CH⁶⁺ at a bond length of 1.5, lowest δ state: a short moment bootstrap, with its complete proof

An electron moves around two fixed nuclei on the z axis: A, of charge 6, at z = −0.75, and B, of charge 1, at z = 0.75. Its distances are a from A and b from B. E is the lowest level with angular momentum 2 about the z axis. In atomic units, without the constant Coulomb energy between A and B,
  H = −∇²/2 + V, with V = −6/a − 1/b.
A large variational calculation gives a computed E, which guides the searches but is not used in the proofs. The task is to bound E from both sides without a basis set, by a proof that can be checked by hand.

The configurations are |a − b| ≤ 1.5 ≤ a + b. Let c = (a² + b² − 2.25)/(2ab), the cosine of the angle between the directions to A and B. The lowest state is unique and has no nodes beyond those that its symmetry forces, so it is χ times a function of a and b, where χ = (x + iy)². As ∇²χ = 0, ∇²(χf) = χΔf, where Δf = ∇²f + 2∇χ·∇f/χ. Then
  |∇a|² = 1, |∇b|² = 1, ∇a·∇b = c, Δa = 6/a, Δb = 6/b.

Let ψ be the lowest state, ⟨X⟩ the mean of X with weight |ψ|², and g = ∇ ln(ψ/χ). For any function f, ⟨f(H − E)⟩ = 0, which after integrating by parts reads
  ⟨f|g|²/2 + f(V − E) − Δf/4⟩ = 0.
For any vector field Y, integrating by parts gives
  ⟨Y·g + div Y/2⟩ = 0,
where div includes the weight |χ|², so that div(h∇v) = ∇h·∇v + hΔv. Here Y and ∇f must stay bounded near the charges, have no jumps, and grow at most like a power, so that no boundary term is left. The bootstrap keeps a few of these identities, forgets that they come from a wave function, and allows any probability distribution of the configuration and of g that satisfies them. The bound is the lowest energy of any allowed distribution. An identity that this distribution already satisfies can't improve it alone. One that it violates may not either, if other distributions tie with it. To prove a bound, add the identities with multipliers, so that f and Y become sums. Completing the square in g gives
  ⟨f(V − E) − Δf/4 + div Y/2 − |Y|²/(2f)⟩ ≤ 0, provided that f ≥ 0.
So if the function in these brackets is nowhere negative with E₀ in place of E, then (E − E₀)⟨f⟩ ≥ 0, and E ≥ E₀. “Proved” means that this was verified rigorously for all configurations by Bernstein subdivision. Proved bounds are rounded outwards, the window comes from the printed bounds, and its percentage is rounded up. Limits are for ε → 0⁺, and a vanishing probability can still add to a mean that is large there. The distributions are rounded, so they meet even the kept identities only to within about 3% of their terms.

Each round scans a list of 12 simple identities for single additions, taking each f with its matching Y. It also looks for groups, by adding all the identities up to some degree and, if they gain, dropping the least useful in turn. It sets aside additions that gain too little, are numerically doubtful, or would make more than 9 identities in all. Of the rest it keeps the one with the largest estimate of ln(old gap/new gap)/(n + 1), even if another has a better bound. Here n is the number of identities added, and the gap is to the computed E. Any other additions shown are picked afterwards, and only if their bounds are worse and don't nearly tie. The tests on the distributions also come afterwards, and play no part in the choice.

Start with (1), (2) and (3):
  (1) f = 1: ⟨|g|²⟩/2 − 6⟨1/a⟩ − ⟨1/b⟩ − E = 0.
  (2) Y = ∇a: ⟨∇a·g⟩ + 3⟨1/a⟩ = 0.
  (3) Y = ∇b: ⟨∇b·g⟩ + 3⟨1/b⟩ = 0.
With f = 1 and Y = 2∇a + 0.334∇b, E ≥ −2.73 is proved.
The allowed distribution with the lowest energy is about this one (computed), which no wave function has:
  probability 1 at a = 2, b = 3.5 (on the axis, on the side of A), with g = −2∇a − 0.33∇b
  probability 0.49ε at a = 1.5 + ε, b = ε (at B), with g = −2∇a − 0.33∇b
  probability 0.28ε at a = ε, b = 1.5 + ε (at A), with g = −2∇a − 0.33∇b

Round 1. Some of the candidate identities, tested on this distribution with E = −2.73:
  (4) f = a: ⟨a|g|²⟩/2 − 3⟨1/a⟩/2 − 6 − ⟨a/b⟩ − E⟨a⟩ = 0.
    Here the left side is 5.43 − 1.17 − 6.00 − 1.31 + 5.46 ≈ 2.41.
  (5) Y = a∇a: ⟨a∇a·g⟩ + 7/2 = 0.
    Here the left side is −4.66 + 3.50 ≈ −1.16.
  (6) Y = a∇b: ⟨a∇b·g⟩ + 3⟨a/b⟩ + ⟨c⟩/2 = 0.
    Here the left side is −4.66 + 3.92 + 0.50 ≈ −0.24.
  (7) f = b: ⟨b|g|²⟩/2 − 3⟨1/b⟩/2 − 1 − 6⟨b/a⟩ − E⟨b⟩ = 0.
    Here the left side is 9.5 − 1.2 − 1.0 − 13.0 + 9.6 ≈ 3.9.
  (8) Y = b∇a: ⟨b∇a·g⟩ + 3⟨b/a⟩ + ⟨c⟩/2 = 0.
    Here the left side is −8.16 + 6.51 + 0.50 ≈ −1.15.
  (9) Y = b∇b: ⟨b∇b·g⟩ + 7/2 = 0.
    Here the left side is −8.16 + 3.50 ≈ −4.66.
  (10) f = ab: ⟨ab|g|²⟩/2 − 3⟨a/b⟩/2 − 3⟨b/a⟩/2 − ⟨a⟩ − 6⟨b⟩ − ⟨c⟩/2 − E⟨ab⟩ = 0.
    Here the left side is 19.0 − 2.0 − 3.3 − 2.0 − 21.0 − 0.5 + 19.1 ≈ 9.3.
  (11) Y = ab∇a: ⟨ab∇a·g⟩ + 7⟨b⟩/2 + ⟨ac⟩/2 = 0.
    Here the left side is −16.3 + 12.3 + 1.0 ≈ −3.0.
  (12) Y = ab∇b: ⟨ab∇b·g⟩ + 7⟨a⟩/2 + ⟨bc⟩/2 = 0.
    Here the left side is −16.3 + 7.0 + 1.8 ≈ −7.5.
Adding identities to those kept so far would give (computed):
  (4), (5) and (6): E ≥ −2.673
  (7), (8) and (9): E ≥ −2.673
  (5), (7) and (8): E ≥ −2.510
  (10), (11) and (12): no gain (meaning under about 1% of what is left to gain)
Keep (5), (7) and (8). Leaving one of them out would give, for example (computed):
  (5) and (7) alone: no gain
  (7) and (8) alone: E ≥ −2.683
With none left out, the optimum is near f = 1 + 0.799b and Y = (1.55 − 0.12a + 1.9b)∇a + 0.883∇b.
The search goes on, and adds identities in three more rounds. A short proof is then sought for each round in turn, from the last back, and this is the latest round that gives one. The best bound proved along the way, by Bernstein subdivision, is E ≥ −2.4965, with f = 1 − 0.22a + 0.184b + 0.004ab and Y = (1.7413 − 0.469a + 0.47b)∇a + (0.3334 − 0.02b)∇b.

No short proof is found for E₀ = −2.512 or −2.52, so settle for E₀ = −2.53. Try larger and larger scales for the multipliers, rounding them to whole numbers one at a time and optimizing the rest again. The shortest proof found has f = 50 + 41b and Y = (79 − 6a + 96b)∇a + 46∇b. Then
  Δf = 246/b
  div Y = 474/a + 276/b − 42 + 576b/a + 96c
  |Y|² = (79 − 6a + 96b)² + 2116 + 92c(79 − 6a + 96b)
  U = f(V − E₀) − Δf/4 + div Y/2 = −63/a + 26.5/b + 64.5 + 42b/a + 103.73b + 48c
No term of f is negative, so it remains to show that 2fU ≥ |Y|². Multiply by D = 50ab, which is positive:
  2DU = −5400 + 2650a − 6300b + 2400a² + 6450ab + 6600b² + 10373ab²
  D|Y|² = −408825 + 31050a − 496800b + 181700a² + 417850ab + 181700b² − 13800a³ + 173400a²b + 744600ab² + 220800b³ + 1800a³b − 57600a²b² + 460800ab³
  N = D(2fU − |Y|²) = 138825 + 101450a − 39600b − 61700a² + 13300ab − 110000b² + 13800a³ − 75000a²b + 38500ab² + 49800b³ − 1800a³b + 57600a²b² − 35507ab³
Put a = 3v/2 + w and b = 3/2 − 3v/2 + w, with 0 ≤ v ≤ 1 and w ≥ 0. Then
  N = 182458.3125v + 54738.875w + 405837.5625v² − 476100vw − 41372.25w² − 870012.5625v³ + 463908.375v²w + 154472.25vw² + 37418.5w³ + 480466.6875v⁴ − 227522.25v³w − 259200v²w² + 101121vw³ + 20293w⁴
Rounding each coefficient down gives N ≥ 100Q, where
  Q = 1820v + 547w + 4050v² − 4770vw − 414w² − 8710v³ + 4630v²w + 1540vw² + 374w³ + 4800v⁴ − 2280v³w − 2600v²w² + 1010vw³ + 202w⁴
    Its terms come closest to cancelling near v = 1, w = 1, so try simple squares, including some that are small there, and choose among them by linear programming:
    = 40w(3 + 25v)(w − v)² + (1 − w)²(1600v + 207w) + 5(6w² − 7v²)² + 105v(1 − v)(1 − w)² + 5v²w(1 − v)(452 + 68v + 15v²w) + 5v(1 − v)²(20 + 851v + 45v²w²) + 25v²(1 − v)³(4 + 9w²) + 5w(1 − v)⁴(68 + 15vw) + 15v + 47w³ + 10vw³ + 22w⁴ + 100v⁵
In the final forms, every term is a product of squares and of factors that are nonnegative in the allowed ranges, so N ≥ 0 everywhere, and E ≥ −2.53.

For an upper bound, try ψ = χP exp(−S), with S = α(a + b) and P a polynomial. With the parameters optimized (computed), a constant polynomial gives −2.2382. Add up to three more terms, one at a time, for as long as each closes at least 5% of the gap to the computed E and leaves the working short.
For the first of them, 13 candidates are tried. The best, and a few of those that do clearly worse, would give:
  (a + b)²: −2.2385
  a²: −2.2768
  (a − b)⁴: −2.2397
  b⁴: −2.4676
  b³: −2.4616
Keep b⁴.
The other 12 are tried for the next term, and are listed in the same way:
  a²: −2.4685
  b: −2.4775
  (a + b)²: −2.4678
  (a − b)³: −2.4711
  (a − b)⁴: −2.4680
Keep b.
The other 11 are tried for the next term, and are listed in the same way:
  b³: −2.4807
  b²: −2.4794
  ab: −2.4829
Keep ab.

Take S = 7(a + b)/4 and P = 1 + 2b⁴ + 11b − 3ab. By the variational principle E ≤ ⟨WP² + |∇P|²/2⟩/⟨P²⟩, where ⟨X⟩ is now the mean of X with weight |χ|² exp(−2S). Here
  W = V + ΔS/2 − |∇S|²/2 = −3/(4a) + 17/(4b) − 49(1 + c)/16
  P² = 1 + 22b − 6ab + 121b² − 66ab² + 9a²b² + 4b⁴ + 44b⁵ − 12ab⁵ + 4b⁸
  |∇P|²/2 = 121/2 − 33a + 9a²/2 + 9b²/2 − 33bc + 9abc + 88b³ − 24ab³ − 24b⁴c + 32b⁶
Put a = 0.75(λ + μ) and b = 0.75(λ − μ). The volume element times |χ|² is proportional to (1 − μ²)²(λ² − 1)²(λ² − μ²), with μ from −1 to 1 and λ from 1 to ∞. Every integrand is then a polynomial times exp(−kλ), and the integrals Aₙ of λⁿ exp(−kλ) obey Aₙ = A₀ + nAₙ₋₁/k.
With the exact means, ⟨P²⟩ ≈ 895.075 and ⟨WP² + |∇P|²/2⟩ ≈ −2222.22, which proves E ≤ −2.4827.

Together, −2.53 ≤ E ≤ −2.4827, a window of 0.0473. The continuum for this symmetry starts at 0, so the state is bound, and the window is at most 2.0% of its binding energy.